Exactly solvable pieces for the SU(3) Heisenberg model on the pendant-spin PtS net, J = (1, 1, 1)

SU(3) spins, each with three colours, sit on the infinite PtS net with one extra site hanging from every site. Its 3D cell has eight sites (A1, A2, B1, B2, C1, C2, D1, D2), and B1(0,1,0) is B1 shifted by (0,1,0) cells. Each cell's twelve bonds form three symmetry classes:
class 1, J₁ = 1: A1–B1, A1–B1(0,1,0), A1–B2, A1–B2(0,1,0), A2–B1, A2–B1(1,0,0), A2–B2(0,0,−1), A2–B2(1,0,−1) (making a connected net)
class 2, J₂ = 1: A1–C2, A2–C1 (to the pendant sites, making dimers)
class 3, J₃ = 1: B1–D1, B2–D2 (to the pendant sites, making dimers)
H = Σ J Pᵢⱼ counts each bond once, and Pᵢⱼ swaps two sites' colours. Bound the ground-state energy per site, e.

Decimal bounds are rounded outwards (lower ones down, upper ones up). Gaps and percentages come from the printed numbers.

Let pₖ be the mean of ⟨P⟩ over class k. The classes have 1, 1/4 and 1/4 bonds per site, so e = p₁ + (1/4)p₂ + (1/4)p₃. An operator inequality on a small piece, averaged over its symmetry copies, constrains p₁, p₂ and p₃ in any state. Minimizing e under such constraints gives a lower bound. A piece's sites are numbered as listed. The sum C of all swaps within a set equals Σ (column − row) over the boxes of its Young diagram, which has at most three rows, and subsets' diagrams combine by the Littlewood–Richardson rule. Diagrams are given by row lengths, in the order of the C terms.

Single bonds allow −1 ≤ p₁, p₂, p₃ ≤ 1, so e ≥ −3/2, with the optimum p = (−1, −1, −1).

Stars.
(a) On the five-arm star {A1, B1, B2, C2, B1(0,1,0), B2(0,1,0)}, P₁₂+P₁₃+P₁₄+P₁₅+P₁₆ = C(1…6) − C(2…6) has minimum −2, at [3,2,1] [3,2] (C = 0, 2) and [4,1,1] [4,1] (C = 3, 5), and next −1, for example at [2³] [2,2,1] (C = −3, −2). Its bonds 1–2, 1–3, 1–5, 1–6 (class 1) and 1–4 (class 2) give 4p₁ + p₂ ≥ −2, which the last optimum's −5 violates.
By p₃ ≥ −1 and (a), e = (1/4)p₃ + (1/4)(4p₁ + p₂) ≥ −1/4 − 1/2 = −3/4, now at p = (−1/4, −1, −1).

Complete multipartite pieces.
(b) On the square {A1, A1(0,1,0), B1(0,1,0), B2(0,1,0)} (opposite corners first), P₁₃+P₁₄+P₂₃+P₂₄ = C(1…4) − C(3,4) − C(1,2) has minimum −2, at [2,1,1] [2] [1,1] (C = −2, 1, −1) and [2,2] [2] [2] (C = 0, 1, 1), up to swapping like groups of sites, and next 0, for example at [2,1,1] [1,1] [1,1] (C = −2, −1, −1). Its four bonds of class 1 give 4p₁ ≥ −2, which the last optimum's −1 satisfies.
They gain nothing, as p = (−1/4, −1, −1) still satisfies the one inequality kept for these pieces.

Trial states give upper bounds.
A group of n sites, antisymmetrized in n colours, has P = −1 inside. Between groups of n and m sites with s colours in common, ⟨P⟩ = s/(nm).
Colour {A1, C2} with 1,2, {A2, C1} with 1,2, {B1, D1} with 1,3, {B2, A1(0,−1,0), C2(0,−1,0)} with 1,2,3, {D2} with 1, {A2(0,0,1), C1(0,0,1)} with 1,2, {B1(0,0,1), D1(0,0,1)} with 1,3 and {B2(0,0,1), D2(0,0,1)} with 1,3, and repeat by (1,1,0), (1,0,−1) and (1,−1,0). Then p₁ = (−1 + 9 × 1/4 + 6 × 1/3)/16 = 13/64, p₂ = −1 and p₃ = (3 × (−1) + 1/3)/4 = −2/3, so e ≤ −41/192 < −0.2135.
Random colours have e = 1/2, and the trial state gains 137/192 on that.

Each row keeps the pieces above it, except in the last column. Gaps run from the exact fractions above to the −41/192 of the trial state, relative to that gain.
pieces added | inequalities kept for these pieces (the strongest for each left side) | e ≥ | gap | e ≥ from these and single bonds
single bonds | 6 | −1.5000 | 180% | −1.5000
stars | 9 | −0.7500 | 75% | −0.7500
complete multipartite pieces | 1 | −0.7500 | 75% | −1.0000
The last column also rests on:
  for complete multipartite pieces, e = (1/4)p₂ + (1/4)p₃ + (1/4)(4p₁) ≥ −1/4 − 1/4 − 1/2 = −1
Of the inequalities kept in all rows together, eight aren't printed above, as no bound in the table needs them.

So −0.7500 ≤ e ≤ −0.2135. The trial state leaves slack 1/3 in p₃ ≥ −1 and 29/16 in (a). Multiplied by 1/4 and 1/4, that is 16% and 84% of the gap of 103/192. With e ≤ −41/192, the inequalities above force −0.500 ≤ p₁ ≤ 0.287.

With unweighted pieces alone, the bound depends on the number of colours as follows:
colours | inequalities that decide | e ≥
2 | 2p₁ + p₂ ≥ −1 (three-arm star); 2p₁ + p₃ ≥ −1 (three-arm star) | −1/2
3 | p₃ ≥ −1 (bond); 4p₁ + p₂ ≥ −2 (five-arm star) | −3/4
4 | p₃ ≥ −1 (bond); 4p₁ + p₂ ≥ −3 (five-arm star) | −1
5 | p₃ ≥ −1 (bond); 4p₁ + p₂ ≥ −4 (five-arm star) | −5/4
6 or 8 | p₁ ≥ −1 (bond); p₂ ≥ −1 (bond); p₃ ≥ −1 (bond) | −3/2